Local-energy lower bounds in the M = 0⁺ sector of charges −2, −1, +4 with masses 1, 4, 6 in a plane

Particles 1, 2 and 3 have charges −2, −1, +4 and masses 1, 4, 6, and move in a continuous plane, with 1/r potentials. With ħ = 1,
H = p₁²/2 + p₂²/8 + p₃²/12 − 8/r₁ − 4/r₂ + 2/r₁₂,
where r₁ and r₂ are measured from particle 3 and p₃ = −p₁ − p₂.
The M = 0⁺ sector has angular momentum 0 and even parity under reflection. Its continuum starts at E∞ = −768/7, the 1s energy of the pair (1, 3), whose reduced mass is 6/7. Bound the bottom E₁ of its spectrum from below without knowing any higher level, with gaps relative to the binding energy B = E∞ − E₁.

Bounds and the final range are rounded outwards (lower ends down, upper ends up). Gaps come from the printed numbers.

Barta's inequality. Take φ = exp(−S), which needn't be normalizable. Writing ψ = φf gives ⟨H⟩ = ∫ |φ|² Σᵢ|∇ᵢf|²/(2mᵢ) + ⟨Hφ/φ⟩, so E₁ is at least the infimum of the local energy Hφ/φ = V + Σᵢ(ΔᵢS − |∇ᵢS|²)/(2mᵢ). The poles of the potential V cancel if S's slope in each distance is exactly that pair's reduced mass times its attraction, divided by ½ (in a plane), here (6/7) × 8/0.5, 2.4 × 4/0.5 and −0.8 × 2/0.5. That gives S₀ = (96/7)r₁ + 19.2r₂ − 3.2r₁₂ and, with θᵢ the angle at particle i,
Hφ/φ = −6752/35 + (1536/35) cos θ₁ + 15.36 cos θ₂ − (1536/35) cos θ₃.
This is least on a straight line, since a stationary triangle would need all three cosines' coefficients to share a strict sign. With particle 1, 2 or 3 in the middle it is −46432/175, −36448/175 or −15712/175, so E₁ ≥ −46432/175. Dropping the repulsion and p₃² gives −256, which is better. From above, 126 Hylleraas terms give E₁ ≤ −152.33, which sets the scale B ≈ 42.62.

Cubic corrections. Take S = S₀ + P/(ℓ² + r₁² + r₂²) with ℓ = 0.2, where the cubic P leaves those slopes unchanged wherever two particles meet. Hφ/φ is concave in P, so the best P solves a convex problem. Its terms were dropped one at a time, always the one least missed on a sample of triangles. The table admits them in the reverse order, and gives the best bound so far:
term added | E₁ ≥ | gap/B
r₁₂² | −46432/175 | 2.7
r₂(r₁² − r₁₂²) | −229.7 | 1.8
r₁³ | −212.3 | 1.4
r₂³ | −209.7 | 1.3
r₁₂³ | −201.9 | 1.2
r₁(r₂² − r₁₂²) | −201 | 1.1
[r₁r₂(r₁ + r₂ − r₁₂) + r₁₂(r₁² + r₂²)/2] | −196 | 1.0
r₁₂(r₁² − r₂²) | −194.6 | 0.99
r₁² | −192.6 | 0.94
r₂² | −192.2 | 0.94
With all the terms, ℓ = 0.01 gives −216.4, ℓ = 0.03 gives −205.9 and ℓ = 0.07 gives −196.8.

Certificates. Clearing denominators turns Hφ/φ − E into a polynomial of degree 11, and its Bernstein coefficients are checked to be nonnegative on boxes of size and shape that cover all triangles, however large. With P's coefficients rounded, which can cost a little,
P = 0.57r₁₂² − 3.3r₂(r₁² − r₁₂²) proves E₁ ≥ −230.2;
P = 0.95r₁₂² − 2.2r₁³ − 1.7r₂(r₁² − r₁₂²) proves E₁ ≥ −213;
P = 0.36r₁² + r₁₂² − 7.4r₁³ − 12r₂³ − 3.3r₁₂³ − 6.4r₁(r₂² − r₁₂²) − 2r₂(r₁² − r₁₂²) − 5.1r₁₂(r₁² − r₂²) + 4.6[r₁r₂(r₁ + r₂ − r₁₂) + r₁₂(r₁² + r₂²)/2] proves E₁ ≥ −193.7. On a few triangles, the local energy of S₀ compares as follows with that for the last P, whose three parts use the unrounded slopes:
r₁, r₂, r₁₂ | Hφ/φ for S₀ | S's three slopes | V | terms linear in S | quadratic term | Hφ/φ
0.07, 0.14, 0.14 | −179 | 12.7, 12.1, 2.63 | −129 | 110 | −150 | −169
0.07, 0.14, 0.21 | −90 | 13.1, 13.0, 2.62 | −133 | 99 | −154 | −188
0.07, 0.35, 0.28 | −265 | 13.5, 6.76, 4.01 | −118.571 | 118.496 | −93.954 | −94.029
0.14, 0.07, 0.07 | −208 | 9.19, 17.6, −0.520 | −85.7 | 63.2 | −138.8 | −161.3
0.21, 0.28, 0.35 | −154 | 9.69, 10.3, 2.99 | −47 | 9 | −106 | −144
0.28, 0.35, 0.07 | −265 | 13.6, 8.76, −0.392 | −11.4 | 49.7 | −148.1 | −109.8
0.35, 0.14, 0.28 | −186 | 4.11, 19.3, 1.04 | −44 | 28 | −99 | −115
0.42, 0.56, 0.7 | −154 | 10.0, 10.7, 1.75 | −23 | 1 | −99 | −121

What holds the cubic bound down at ℓ = 0.2. The dual optimum (uncertified) is a distribution over the triangles where Hφ/φ is least. Each row merges nearby triangles and shows the heaviest:
weight | r₁, r₂, r₁₂
37% | 0.082, 0.109, 0.172
26% | 0.0323, 0.0323, ≈ 0 (flat)
20% | 0.0828, 0.0069, 0.0759 (flat)
7% | infinitely large, as 1.00 : 1.00 : ≈ 0 (flat)
5% | infinitely large, as ≈ 0 : 1.00 : 1.00 (flat)
5% | ≈ 0, 0.0704, 0.0704 (flat)
< 1% | all others

Higher degrees. Take S = S₀ + P/(ℓ² + r₁² + r₂²)ⁿ, with P of degree 2n + 1 and ℓ from a coarse scan:
n | coefficients | ℓ | E₁ ≥ | gap/B | seconds
1 | 10 | 0.2 | −192.2 | 0.94 | 0.7
2 | 40 | 0.1 | −159.78 | 0.17 | 5
3 | 98 | 0.07 | −153.91 | 0.037 | 40
So −153.91 ≤ E₁ ≤ −152.33. The binding energy lies between 42.61 and 44.20.